Kerr modes with frequency doubling on a star with three arms

The a are boson annihilation operators, with no limit on the numbers n = a†a. Enclose the lowest eigenvalue E₀ of
  (a) H = 6a₁†a₁ − 4a₂†a₂ + a₁†²a₁² + 2a₂†²a₂² + 2a₃†²a₃² + 2a₄†²a₄² − (a₂†²a₁ + 4a₃†²a₁ + 4a₄†²a₁ + h.c.)
  (b) H = −2a₂†a₂ − 8a₃†a₃ − 8a₄†a₄ + 3a₁†²a₁² + 3a₂†²a₂² + 2a₃†²a₃² + a₄†²a₄² − (2a₂†²a₁ + 4a₃†²a₁ + a₄†²a₁ + h.c.)
  (c) H = a₁†a₁ + a₂†a₂ + a₃†a₃ + a₄†a₄ + 2a₁†²a₁² + 3a₂†²a₂² + 3a₃†²a₃² + 3a₄†²a₄² − (6a₂†²a₁ + 6a₃†²a₁ + 6a₄†²a₁ + h.c.)
  (d) H = −4a₁†a₁ − 4a₂†a₂ − 4a₃†a₃ − 4a₄†a₄ + a₁†²a₁² + a₂†²a₂² + a₃†²a₃² + a₄†²a₄² − (a₂†²a₁ + a₃†²a₁ + a₄†²a₁ + h.c.)

(a) With |A|² = A†A, put each term that changes the n's into a square:
  |a₁ − a₂²|² = a₁†a₁ + a₂†²a₂² − (a₂†²a₁ + h.c.)
  2|2a₁ − a₃²|² = 8a₁†a₁ + 2a₃†²a₃² − (4a₃†²a₁ + h.c.)
  2|2a₁ − a₄²|² = 8a₁†a₁ + 2a₄†²a₄² − (4a₄†²a₁ + h.c.)
Since a†²a² = n(n − 1), what is left is a function of each whole number n:
  n₁(n₁ − 1) − 11n₁ ≥ −36, at n₁ = 6
  n₂(n₂ − 1) − 4n₂ ≥ −6, at n₂ = 2
  nothing on site 3
  nothing on site 4
The squares are nonnegative, so adding all this gives E₀ ≥ −42.

For an upper bound, take coherent states with α = (2.4, 1.4, 2.2, 2.2), which replace each a and a† by its α. Then ⟨H⟩ = 6·5.76 − 4·1.96 + 33.1776 + 2·3.8416 + 2·23.4256 + 2·23.4256 − 2·4.704 − 8·11.616 − 8·11.616 = −33.9808.

Hence −42 ≤ E₀ ≤ −33.9808, a gap of 24% of the trial energy's depth below the vacuum (at 0).

(b) Take
  2|a₁ − a₂²|² = 2a₁†a₁ + 2a₂†²a₂² − (2a₂†²a₁ + h.c.)
  (4/3)|3a₁ − a₃²|² = 12a₁†a₁ + (4/3)a₃†²a₃² − (4a₃†²a₁ + h.c.)
  (1/3)|3a₁ − a₄²|² = 3a₁†a₁ + (1/3)a₄†²a₄² − (a₄†²a₁ + h.c.)
What is left is
  3n₁(n₁ − 1) − 17n₁ ≥ −33, at n₁ = 3
  n₂(n₂ − 1) − 2n₂ ≥ −2, at n₂ = 1
  (2/3)n₃(n₃ − 1) − 8n₃ ≥ −28, at n₃ = 6
  (2/3)n₄(n₄ − 1) − 8n₄ ≥ −28, at n₄ = 6
So E₀ ≥ −91.

For an upper bound, take coherent states with α = (1.8, 1.2, 2.4, 2.4). Then ⟨H⟩ = −2·1.44 − 8·5.76 − 8·5.76 + 3·10.4976 + 3·2.0736 + 2·33.1776 + 33.1776 − 4·2.592 − 8·10.368 − 2·10.368 = −71.8416.

Hence −91 ≤ E₀ ≤ −71.8416, a gap of 27% of the trial energy's depth below the vacuum (at 0).

(c) Take
  3|2a₁ − a₂²|² = 12a₁†a₁ + 3a₂†²a₂² − (6a₂†²a₁ + h.c.)
  3|2a₁ − a₃²|² = 12a₁†a₁ + 3a₃†²a₃² − (6a₃†²a₁ + h.c.)
  3|2a₁ − a₄²|² = 12a₁†a₁ + 3a₄†²a₄² − (6a₄†²a₁ + h.c.)
What is left is
  2n₁(n₁ − 1) − 35n₁ ≥ −171, at n₁ = 9
  n₂ ≥ 0, at n₂ = 0
  n₃ ≥ 0, at n₃ = 0
  n₄ ≥ 0, at n₄ = 0
So E₀ ≥ −171.

For an upper bound, take coherent states with α = (3, 2.4, 2.4, 2.4). Then ⟨H⟩ = 9 + 5.76 + 5.76 + 5.76 + 2·81 + 3·33.1776 + 3·33.1776 + 3·33.1776 − 12·17.28 − 12·17.28 − 12·17.28 = −135.2016.

Hence −171 ≤ E₀ ≤ −135.2016, a gap of 26% of the trial energy's depth below the vacuum (at 0).

(d) Take
  (1/2)|2a₁ − a₂²|² = 2a₁†a₁ + (1/2)a₂†²a₂² − (a₂†²a₁ + h.c.)
  (1/2)|2a₁ − a₃²|² = 2a₁†a₁ + (1/2)a₃†²a₃² − (a₃†²a₁ + h.c.)
  (1/2)|2a₁ − a₄²|² = 2a₁†a₁ + (1/2)a₄†²a₄² − (a₄†²a₁ + h.c.)
What is left is
  n₁(n₁ − 1) − 10n₁ ≥ −30, at n₁ = 5
  (1/2)n₂(n₂ − 1) − 4n₂ ≥ −10, at n₂ = 4
  (1/2)n₃(n₃ − 1) − 4n₃ ≥ −10, at n₃ = 4
  (1/2)n₄(n₄ − 1) − 4n₄ ≥ −10, at n₄ = 4
So E₀ ≥ −60.

For an upper bound, take coherent states with α = (2.2, 2, 2, 2). Then ⟨H⟩ = −4·4.84 − 4·4 − 4·4 − 4·4 + 23.4256 + 16 + 16 + 16 − 2·8.8 − 2·8.8 − 2·8.8 = −48.7344.

Hence −60 ≤ E₀ ≤ −48.7344, a gap of 23% of the trial energy's depth below the vacuum (at 0).